Testing the correlations of five spins 1

Let Cᵢⱼ = ⟨Sᵢ·Sⱼ⟩, with ħ = 1. Does any state have these values?
  (a) C₁₂ = −0.2, C₁₃ = −1.2, C₁₄ = −0.2, C₁₅ = −0.5, C₂₃ = 0, C₂₄ = −1.1, C₂₅ = −0.9, C₃₄ = −0.2, C₃₅ = −0.8, C₄₅ = 0
  (b) C₁₂ = −0.1, C₁₃ = 0.1, C₁₄ = −1.3, C₁₅ = −0.1, C₂₃ = −1.9, C₂₄ = 0.1, C₂₅ = 0.1, C₃₄ = −0.1, C₃₅ = −0.1, C₄₅ = −0.5
  (c) C₁₂ = 0, C₁₃ = 0, C₁₄ = −1.2, C₁₅ = −1.3, C₂₃ = 0, C₂₄ = −1.2, C₂₅ = −0.1, C₃₄ = 0, C₃₅ = −1, C₄₅ = −0.3

(a) Each lies in a pair's range, [−2, 1]. The total spin S of a group fixes Σ Sᵢ·Sⱼ over its pairs at [S(S+1) − Σ s(s+1)]/2, and two groups with largest spins a ≥ b have a scalar product of at least −b(a + 1). So sums of C have floors, which the tables test on each group of sites.

For three sites, the sum over all pairs is at least (0 − 3·2)/2, at S = 0. The sum from each site in turn to the rest, such as C₁₂ + C₁₃, is at least (−1)·3.
sites | all pairs ≥ −3 | each site with the rest ≥ −3
1 2 3 | −1.4 | −1.4, −0.2, −1.2
1 2 4 | −1.5 | −0.4, −1.3, −1.3
1 2 5 | −1.6 | −0.7, −1.1, −1.4
1 3 4 | −1.6 | −1.4, −1.4, −0.4
1 3 5 | −2.5 | −1.7, −2, −1.3
1 4 5 | −0.7 | −0.7, −0.2, −0.5
2 3 4 | −1.3 | −1.1, −0.2, −1.3
2 3 5 | −1.7 | −0.9, −0.8, −1.7
2 4 5 | −2 | −2, −1.1, −0.9
3 4 5 | −1 | −1, −0.2, −0.8

For four sites, the sum over all pairs is at least (0 − 4·2)/2, at S = 0. The sum from each site in turn to the rest, such as C₁₂ + C₁₃ + C₁₄, is at least (−1)·4. The three ways of splitting them into two pairs give sums such as C₁₃ + C₁₄ + C₂₃ + C₂₄, of at least (−2)·3.
sites | all pairs ≥ −4 | each site with the rest ≥ −4 | two against two ≥ −6
1 2 3 4 | −2.9 | −1.6, −1.3, −1.4, −1.5 | −2.5, −0.6, −2.7
1 2 3 5 | −3.6 | −1.9, −1.1, −2, −2.2 | −2.6, −1.5, −3.1
1 2 4 5 | −2.9 | −0.9, −2.2, −1.3, −1.4 | −2.7, −1.8, −1.3
1 3 4 5 | −2.9 | −1.9, −2.2, −0.4, −1.3 | −1.7, −1.9, −2.2
2 3 4 5 | −3 | −2, −1, −1.3, −1.7 | −3, −1.1, −1.9

For five sites, the sum over all pairs is at least (0 − 5·2)/2, at S = 0. The sum from each site in turn to the rest, such as C₁₂ + C₁₃ + C₁₄ + C₁₅, is at least (−1)·5.
sites | all pairs ≥ −5 | each site with the rest ≥ −5
1 2 3 4 5 | −5.1 | −2.1, −2.2, −2.2, −1.5, −2.2

So no state has them: C₁₂ + C₁₃ + C₁₄ + C₁₅ + C₂₃ + C₂₄ + C₂₅ + C₃₄ + C₃₅ + C₄₅ = −0.2 − 1.2 − 0.2 − 0.5 − 1.1 − 0.9 − 0.2 − 0.8 = −5.1 is 2.0% beyond its floor.

(b) Each lies in a pair's range, [−2, 1].

sites | all pairs ≥ −3 | each site with the rest ≥ −3
1 2 3 | −1.9 | 0, −2, −1.8
1 2 4 | −1.3 | −1.4, 0, −1.2
1 2 5 | −0.1 | −0.2, 0, 0
1 3 4 | −1.3 | −1.2, 0, −1.4
1 3 5 | −0.1 | 0, 0, −0.2
1 4 5 | −1.9 | −1.4, −1.8, −0.6
2 3 4 | −1.9 | −1.8, −2, 0
2 3 5 | −1.9 | −1.8, −2, 0
2 4 5 | −0.3 | 0.2, −0.4, −0.4
3 4 5 | −0.7 | −0.2, −0.6, −0.6

sites | all pairs ≥ −4 | each site with the rest ≥ −4 | two against two ≥ −6
1 2 3 4 | −3.2 | −1.3, −1.9, −1.9, −1.3 | −3, −3.4, 0
1 2 3 5 | −2 | −0.1, −1.9, −1.9, −0.1 | −1.8, −2.2, 0
1 2 4 5 | −1.8 | −1.5, 0.1, −1.7, −0.5 | −1.2, −0.6, −1.8
1 3 4 5 | −2 | −1.3, −0.1, −1.9, −0.7 | −1.6, −0.6, −1.8
2 3 4 5 | −2.4 | −1.7, −2.1, −0.5, −0.5 | 0, −2.4, −2.4

sites | all pairs ≥ −5 | each site with the rest ≥ −5
1 2 3 4 5 | −3.8 | −1.4, −1.8, −2, −1.8, −0.6

All pass, which alone proves nothing. They belong to the mixture of 60% (1,4)(2,3)↑₅, 30% (2,3)(4,5)↑₁ and 10% ↓₁↑₂↓₃↑₄↑₅, where (i,j) is a singlet and an arrow a fully polarized spin.

(c) Each lies in a pair's range, [−2, 1].

sites | all pairs ≥ −3 | each site with the rest ≥ −3
1 2 3 | 0 | 0, 0, 0
1 2 4 | −2.4 | −1.2, −1.2, −2.4
1 2 5 | −1.4 | −1.3, −0.1, −1.4
1 3 4 | −1.2 | −1.2, 0, −1.2
1 3 5 | −2.3 | −1.3, −1, −2.3
1 4 5 | −2.8 | −2.5, −1.5, −1.6
2 3 4 | −1.2 | −1.2, 0, −1.2
2 3 5 | −1.1 | −0.1, −1, −1.1
2 4 5 | −1.6 | −1.3, −1.5, −0.4
3 4 5 | −1.3 | −1, −0.3, −1.3

sites | all pairs ≥ −4 | each site with the rest ≥ −4 | two against two ≥ −6
1 2 3 4 | −2.4 | −1.2, −1.2, 0, −2.4 | −2.4, −1.2, −1.2
1 2 3 5 | −2.4 | −1.3, −0.1, −1, −2.4 | −1.4, −2.3, −1.1
1 2 4 5 | −4.1 | −2.5, −1.3, −2.7, −1.7 | −3.8, −2.8, −1.6
1 3 4 5 | −3.8 | −2.5, −1, −1.5, −2.6 | −3.5, −1.6, −2.5
2 3 4 5 | −2.6 | −1.3, −1, −1.5, −1.4 | −2.3, −0.4, −2.5

So no state has them: C₁₂ + C₁₄ + C₁₅ + C₂₄ + C₂₅ + C₄₅ = −1.2 − 1.3 − 1.2 − 0.1 − 0.3 = −4.1 is 2.5% beyond its floor.